Delsarte–Yudin bounds for 6 particles on the sphere S³ with the attractive–repulsive power law r³ − 5r

N = 6 classical particles lie on the unit sphere in ℝ⁴, and r is the chord between two. The energy E sums r³ − 5r over all 15 pairs, and E₀ is its minimum. Particles may coincide.

Bounds, including those on the energy's second difference in N, are rounded outwards (lower ones down, upper ones up). Gaps and the slack on the trial come from the printed bounds.

Write r³ − 5r as f(t), with t = x·y = 1 − r²/2. The zonal polynomials of S³ are P₁ = t, P₂ = (4t² − 1)/3, P₃ = 2t³ − t, P₄ = (16t⁴ − 12t² + 1)/5, P₅ = (16t⁵ − 16t³ + 3t)/3, … By the addition theorem, each structure factor S_k = 1 + (1/3) Σ_pairs P_k(t) is a sum of squares. For h = Σ c_k P_k,
E = 18 c₀ − 3 h(1) + Σ_pairs (f − h) + 3 Σ_(k≥1) c_k S_k,
so E₀ ≥ 18 c₀ − 3 h(1) if h ≤ f and c₁, c₂, … ≥ 0. Numerically f = −3.69 − 0.259 P₁ + 1.82 P₂ + 0.586 P₃ + 0.319 P₄ + 0.205 P₅ + 0.145 P₆ + … The negative P₁ term rules out h = f.

Linear programs find h, and interval arithmetic proves h ≤ f. The dual optimum (uncertified) gives a particle w partners at each contact point t, and its first negative S_k shows the least degree worth trying next.
degree | t (w) with w ≥ 0.01 | f(t) | lower bound | next S_k ≤ −0.002 (k ≤ 20) | seconds
1 | 0.167 (5) | −4.303 | −64.55 | S₂ = −0.48 | 0.02
2 | 0.316 (5) | −4.248 | −63.72 | S₃ = −0.26 | 0.04
3 | 0.128 (2.4), 0.423 (2.6) | −4.3, −4.132 | −63.201 | – | 0.05

The best of 300 descents has, numerically, the same distances around every particle. Its pairs lie at t = −0.321 (×3), 0.339 (×12), where f = −3.832, −4.229 (at the unrounded t). Its S_k start 2.0, 0.085, 0.21, 0.85, 1.5, 1.6. Its verified energy gives −63.201 ≤ E₀ ≤ −62.239. Random positions average −55.295, so the correlation energy (the amount that the upper bound saves) is 6.944. Relative to the correlation energy, the gap is 33% at degree 1, 21% at 2 and 14% at 3.

A short certificate is exactly
h = −3.836 + 1.23 P₂ + 0.66 P₃,
with h ≤ f proved on 12 subintervals. It has h(1) = −1.946 against f(1) = 0, so E₀ ≥ −63.210. Its slack on the trial is 0.971. From unrounded values, the S_k supply 75.2% of that, including S₂ (32.3%) and S₃ (42.9%). The table shares out the rest, assigning the trial's pairs to the nearest local minimum of f − h.
t | P₂, P₃ | f | h | pairs | share of slack
0.131 | −0.31, −0.127 | −4.300 | −4.301 | 3 | 23.6%
0.441 | −0.074, −0.269 | −4.105 | −4.105 | 12 | 1.2%

The same h gives E₀ ≥ −1.918N² + 0.973N for every N.
N | lower | upper
4 | −26.796 | −25.819
5 | −43.09 | −41.97
6 | −63.210 | −62.239
7 | −87.18 | −85.87
8 | −114.97 | −113.41
With the best bounds for 6, this puts E₀(7) − 2E₀(6) + E₀(5) between −5.8 and −1.4.